Stability against breakup of a biexciton with hole masses 20 and 1 and electron mass 1

Four point charges move in continuous three-dimensional space, with H = Σ pᵢ²/2mᵢ + Σᵢ<ⱼ qᵢqⱼ/rᵢⱼ and ħ = 1. Particles 1 to 4 have charges +1, +1, −1, −1 and masses 20, 1, 1, 1. E is the bottom of the spectrum, at zero total momentum, with identical particles symmetric in space. Labels such as 13 name groups of particles. Is there a bound state, and by how much?

All bounds are rounded outwards (lower ones down, upper ones up), with T and the required −V rounded up. Percentages come from the printed numbers and, except the first trial function's, are rounded down.

By the HVZ theorem the continuum starts at the lowest breakup into two fragments. A trial energy proves binding only against lower bounds on those. A fragment with no attraction counts as 0, and a pair with attraction −g/r and ν = 1/mᵢ + 1/mⱼ has −g²/(2ν). Triples are bounded below by a verified local energy (Barta) or by their pairs. Upper bounds come from Gaussians or from their own breakups. Rounded outwards:
13, 14: g = 1, ν = 1.05, energy [−0.47620, −0.47619]
23, 24: g = 1, ν = 2, energy −0.25
123, 124: [−0.47693, −0.47619], not shown to be below its pair 13
134: [−0.50382, −0.50125], at least 5.2% below its pair 13
234: [−0.26380, −0.26200], at least 4.8% below its pair 23

The breakups, up to symmetry, are:
fragments | their charges | energy
13 + 24 | 0, 0 | [−0.72620, −0.72619]
134 + 2 | −1, +1 | [−0.50382, −0.50125]
123 + 4 | +1, −1 | [−0.47693, −0.47619]
234 + 1 | −1, +1 | [−0.26380, −0.26200]
12 + 34 | +2, −2 | 0
The lowest is 13 + 24.

A first trial function is exp(−Σ aᵢⱼrᵢⱼ²), with a₁₃ = a₁₄ = 0.11, a₂₃ = a₂₄ = 0.029 and the rest zero. Its kinetic energy is (3/2)Σaν ≈ (3/2)(2 × 0.11 × 1.05 + 2 × 0.029 × 2) ≈ 0.521. Each ⟨1/r⟩ is √(8/(πΩ)), where Ω is the pair's resistance in a network of conductances aᵢⱼ: Ω₁₂ = 21.79, Ω₁₃ = Ω₁₄ = 8.143, Ω₂₃ = Ω₂₄ = 20.84, Ω₃₄ = 14.39. The potential energy is 0.3419 − 2 × 0.5592 − 2 × 0.3496 + 0.4207 ≈ −1.055. The total, about −0.534, is 26% short of −0.72620.

Sums of such Gaussians, symmetrized and with every aᵢⱼ locally optimized as a random search adds terms, under a growing cap on their widths, give in ball arithmetic the upper bounds U. Margins are relative, and rounded down.
Gaussians | U | margin below −0.72620 | seconds
1 | −0.628 | −13.6% | 0.03
3 | −0.716 | −1.41% | 0.09
8 | −0.747 | 2.86% | 0.3
20 | −0.75864 | 4.46% | 1.2
60 | −0.76086 | 4.77% | 3.4
200 | −0.76103 | 4.79% | 15

U first passes −0.72620 with eight Gaussians. The system is bound, by at least 0.0348. A separate splitting of H into triples gives E ≥ −0.8728, so the binding energy is at most 0.147.

In the last trial state (⟨1/r⟩ is rounded so as to raise the energy, and ⟨r⟩ is uncertified):
pairs | qᵢqⱼ | ⟨1/r⟩ | ⟨r⟩ | ⟨r⟩ of the pair alone
12 | +1 | 0.33370 | 3.83 | –
13, 14 | −1 | 0.69094 | 2.46 | 1.58
23, 24 | −1 | 0.41271 | 3.56 | 3.00
34 | +1 | 0.35154 | 3.77 | –
Its potential energy is thus V ≤ −1.5220, and its kinetic energy is found to be T ≤ 0.52951/m₁ + 0.13537/m₂ + 0.29960/m₃ + 0.29960/m₄. For other masses the same state, best dilated, gives E ≤ −V²/(4T). That proves binding if it's below each breakup whose fragments don't have opposite charges, since a 1/r tail binds any that do. For example:
change | T | E ≤ | those breakups ≥ | verdict
m₁ × 0.8 | 0.76767 | −0.7543 | −0.7206 (13 + 24) | bound
m₁ × 1.25 | 0.75576 | −0.7662 | −0.7308 (13 + 24) | bound
m₂ × 0.8 | 0.79489 | −0.7285 | −0.6985 (13 + 24) | bound
m₂ × 1.25 | 0.73398 | −0.7890 | −0.7540 (13 + 24) | bound
m₃ × 0.8 | 0.83595 | −0.6927 | −0.6985 (14 + 23) | undecided
m₃ × 1.25 | 0.70113 | −0.8259 | −0.8383 (13 + 24) | undecided
m₃ and m₄ × 0.8 | 0.91085 | −0.6358 | −0.6069 (13 + 24) | bound
m₃ and m₄ × 1.25 | 0.64121 | −0.9031 | −0.8661 (13 + 24) | bound
At the original masses it's enough that −V ≥ 1.4869 > √(4 × 0.76105 × 0.72620). The repulsions add up to at most 0.6853 and can only raise thresholds, so they could all be 5.1% stronger.

Suppose that only one level of the trial state's symmetry lay below ρ = −0.72620, which isn't proved. With the state's variance of 0.0122 and ρ − U ≥ 0.0348, Temple's inequality would give E ≥ −0.7610382 − 0.0122/0.0348 ≥ −1.112, no better than −0.8728. A further calculation, which weights the residual by the inverse kinetic energy (Lehmann and Goerisch), would give −0.761402. Without the hypothesis, this shows only that some level lies between that value and ρ.